Exactly solvable pieces for the spin-2 Heisenberg model on the simple cubic lattice

Spins 2 sit on the infinite simple cubic lattice. Its 3D cell has one site (A), and A(1,0,0) is A shifted by (1,0,0) cells. Each cell's three bonds are equivalent, with J = 1: A–A(1,0,0), A–A(0,1,0), A–A(0,0,1).
H = Σ J Sᵢ·Sⱼ counts each bond once, with ħ = 1. Bound the ground-state energy per site, e.

Decimal bounds are rounded outwards (lower ones down, upper ones up). Gaps and percentages come from the printed numbers.

Let c be the mean of ⟨S·S⟩ over the bonds. There are 3 bonds per site, so e = 3c. An operator inequality on a small piece, averaged over its symmetry copies, constrains c in any state. Minimizing e under such constraints gives a lower bound. A piece's sites are numbered as listed, and a sum of spins shares its letter with its quantum number.

Single bonds allow −6 ≤ c ≤ 4, so e ≥ −18, with the optimum c = −6.

Stars.
(a) On the six-arm star {A, A(1,0,0), A(−1,0,0), A(0,1,0), A(0,−1,0), A(0,0,1), A(0,0,−1)}, K = S₂+…+S₇ and T = S₁+K give S₁·K = (1/2)T(T+1) − (1/2)K(K+1) − 3, with minimum −26 at (K, T) = (12, 10) (next −24 at (11, 9), then −22 at (10, 8)). Its six bonds give 6c ≥ −26, which the last optimum's −36 violates.
By (a), e = (1/2)(6c) ≥ −13, now at c = −13/3.

Complete multipartite pieces.
(b) On the square {A, A(1,1,0), A(1,0,0), A(0,1,0)} (opposite corners first), K = S₁+S₂, L = S₃+S₄ and T = K+L give K·L = (1/2)T(T+1) − (1/2)L(L+1) − (1/2)K(K+1), with minimum −20 at (K, L, T) = (4, 4, 0) (next −19 at (4, 4, 1)). Its four bonds give 4c ≥ −20, which the last optimum's −52/3 satisfies.
They gain nothing, as c = −13/3 still satisfies the one inequality kept for these pieces.

Trial states give upper bounds.
Put A up, reversing with each step along the first, second or third axis. Then 3 of 3 bonds are antiparallel, so c = −4 and e ≤ −12.
On each antiparallel bond, with i up and j down, now apply exp(−2iθ SˣᵢSʸⱼ), and write s = sin θ, u = cos θ. These gates commute, and a partner of spin S shortens a site's mean spin by u^(2S). Summing 2S over a site's partners gives m = 24. With g = uᵐ⁻¹, a gated bond's ⟨S·S⟩ is multiplied by gᵢgⱼ + s(gᵢ + gⱼ):
  c = −4u⁴⁶ − 8su²³
At s = 0.04, c ≈ −4.1695 and e ≤ −12.5085.

Each row keeps the pieces above it, except in the last column. Gaps run from the exact fractions above to the −12.5085 of the gated state, relative to its magnitude.
pieces added | inequalities kept for these pieces (the strongest for each left side) | e ≥ | gap | e ≥ from these and single bonds
single bonds | 2 | −18.0000 | 44% | −18.0000
stars | 1 | −13.0000 | 3.9% | −13.0000
complete multipartite pieces | 1 | −13.0000 | 3.9% | −15.0000
The last column also rests on:
  for complete multipartite pieces, e = (3/4)(4c) ≥ −15

So −13.0000 ≤ e ≤ −12.5085.